A donor and its image at an impenetrable interface

Let r₁ and r₂ be the distances from z = −1 and z = 1 on the axis. An electron is kept to z > 0, with ψ = 0 on the boundary and H = −½∇² − 0.5/r₁ − 1/r₂ (its own image is neglected), in effective atomic units. Enclose E, the lowest level with L_z = 1, in the 3D continuum.

Bounds are rounded outwards (lower ones down, upper ones up), as are the least and greatest ratios before they are added. Gaps come from the printed numbers.

Removing the wall and merging the charges gives E ≥ −9/32. Dropping the image and moving the wall up to the nucleus instead gives E ≤ −1/18.

With ξ, η = (r₁ ± r₂)/2 and ψ = (x + iy) f(ξ)g(η), 2r₁r₂(H − ε)ψ/ψ = α(ξ) + β(η), where
  αf = (1 − ξ²)f″ − 4ξf′ − (2εξ² + 3ξ)f,
  βg = (η² − 1)g″ + 4ηg′ + (2εη² − η)g.
For positive f and g that vanish at the wall, min α + min β ≥ 0 proves E ≥ ε, and max α + max β ≤ 0 proves E ≤ ε, since (H − ε)ψ/ψ then has one sign (Barta). Write ε = −p²/2. Put t = (ξ − 1)/(ξ + 1) in f and η = 1 − t in g, with derivatives in t from now on. The form f = e^(−pξ)(ξ + 1)^σ u(t), with σ = 1.5/p − 2, keeps α bounded. When a quotient's numerator and denominator are expanded in t^j(1 − t)^(n − j), it is a weighted mean of the ratios of their coefficients.

At p = 0.529:
  279841αu = −(279841t − 559682t² + 279841t³)u″ − (559682 − 684189.556t − 467636t²)u′ − (636704.458719 + 429182t)u,
  u = 5 + 2t,
  α = (−4302886.293595 − 2050939.805438t + 76908t²)/[279841(5 + 2t)],
  with ratios −4302886.293595/1399205 ≈ −3.075, −10656712.392628/3358092 ≈ −3.173, −6276918.099033/1958887 ≈ −3.204.
  βg = −(2t − t²)g″ − (4 − 4t)g′ − (1.279841 − 1.559682t + 0.279841t²)g, and a finite β needs g″(1) = 0,
  g = (1 − t)(53 − 7t + 3t² − t³ + t⁴) = 53 − 60t + 10t² − 4t³ + 2t⁴ − t⁵,
  β = (172.168427 − 28.377967t + 46.41113t² − 68.082226t³ + 36.320954t⁴ + 1.839523t⁵ − 0.279841t⁶)/(53 − 7t + 3t² − t³ + t⁴),
  with ratios 172.168427/53 ≈ 3.248, 1004.632595/311 ≈ 3.230, 2487.0477/763 ≈ 3.260, 3277.151164/1001 ≈ 3.274, 2409.287791/741 ≈ 3.251, 947/294 ≈ 3.221, 160/49 ≈ 3.265.
Since −3.21 + 3.22 > 0, E ≥ −0.13993.

At p = 0.523:
  273529αu = −(273529t − 547058t² + 273529t³)u″ − (547058 − 644396.668t − 474884t²)u′ − (648430.218159 + 443558t)u,
  u = 19 + 9t,
  α = (−17243696.145021 − 8463903.951431t + 281934t²)/[273529(19 + 9t)],
  with ratios −17243696.145021/5197051 ≈ −3.3180, −42951296.241473/12855863 ≈ −3.3410, −25425666.096452/7658812 ≈ −3.3198.
  βg = −(2t − t²)g″ − (4 − 4t)g′ − (1.273529 − 1.547058t + 0.273529t²)g,
  g = (1 − t)(28 − 3t + t³) = 28 − 31t + 3t² + t³ − t⁴,
  β = (88.341188 + 11.138211t − 42.299986t² + 27.547058t³ + 1.547058t⁴ − 0.273529t⁵)/(28 − 3t + t³),
  with ratios 88.341188/28 ≈ 3.1550, 452.844151/137 ≈ 3.3054, 885.664738/268 ≈ 3.3047, 850.888246/263 ≈ 3.2353, 416/130 ≈ 3.2000, 86/26 ≈ 3.3077.
Since −3.317 + 3.308 < 0, E ≤ −0.13676.

Polynomials fitted to flatten α and β do better, and are checked exactly. Numerical solutions guide the fits and each ε. The ranges are taken at ε ≈ E, and gaps are relative to the free level's binding 1/8 for charge 1.
degree | range of α | range of β | lower | upper | relative gap | seconds
2 | 7.1e-5 | 1.3 | −0.152 | −0.123 | 0.23 | 0.1
3 | 2.4e-6 | 0.23 | −0.1394 | −0.1344 | 0.040 | 0.08
4 | 1.9e-7 | 0.074 | −0.1391 | −0.1374 | 0.014 | 0.09
6 | 2.6e-9 | 0.0033 | −0.138315 | −0.138246 | 5.5e-4 | 0.1
8 | 7.7e-11 | 1.4e-4 | −0.1382832 | −0.1382801 | 2.5e-5 | 0.1
11 | 8.3e-13 | 1.1e-6 | −0.138281688 | −0.138281663 | 2.0e-7 | 0.1
α and β approach the separation constants −3.252 and 3.252 (uncertified).

Varying the nucleus's z:
nucleus's z | lower | upper
0.7 | −0.13373 | −0.13372
0.9 | −0.13673 | −0.13672
1 | −0.13829 | −0.13828
1.4 | −0.14467 | −0.14466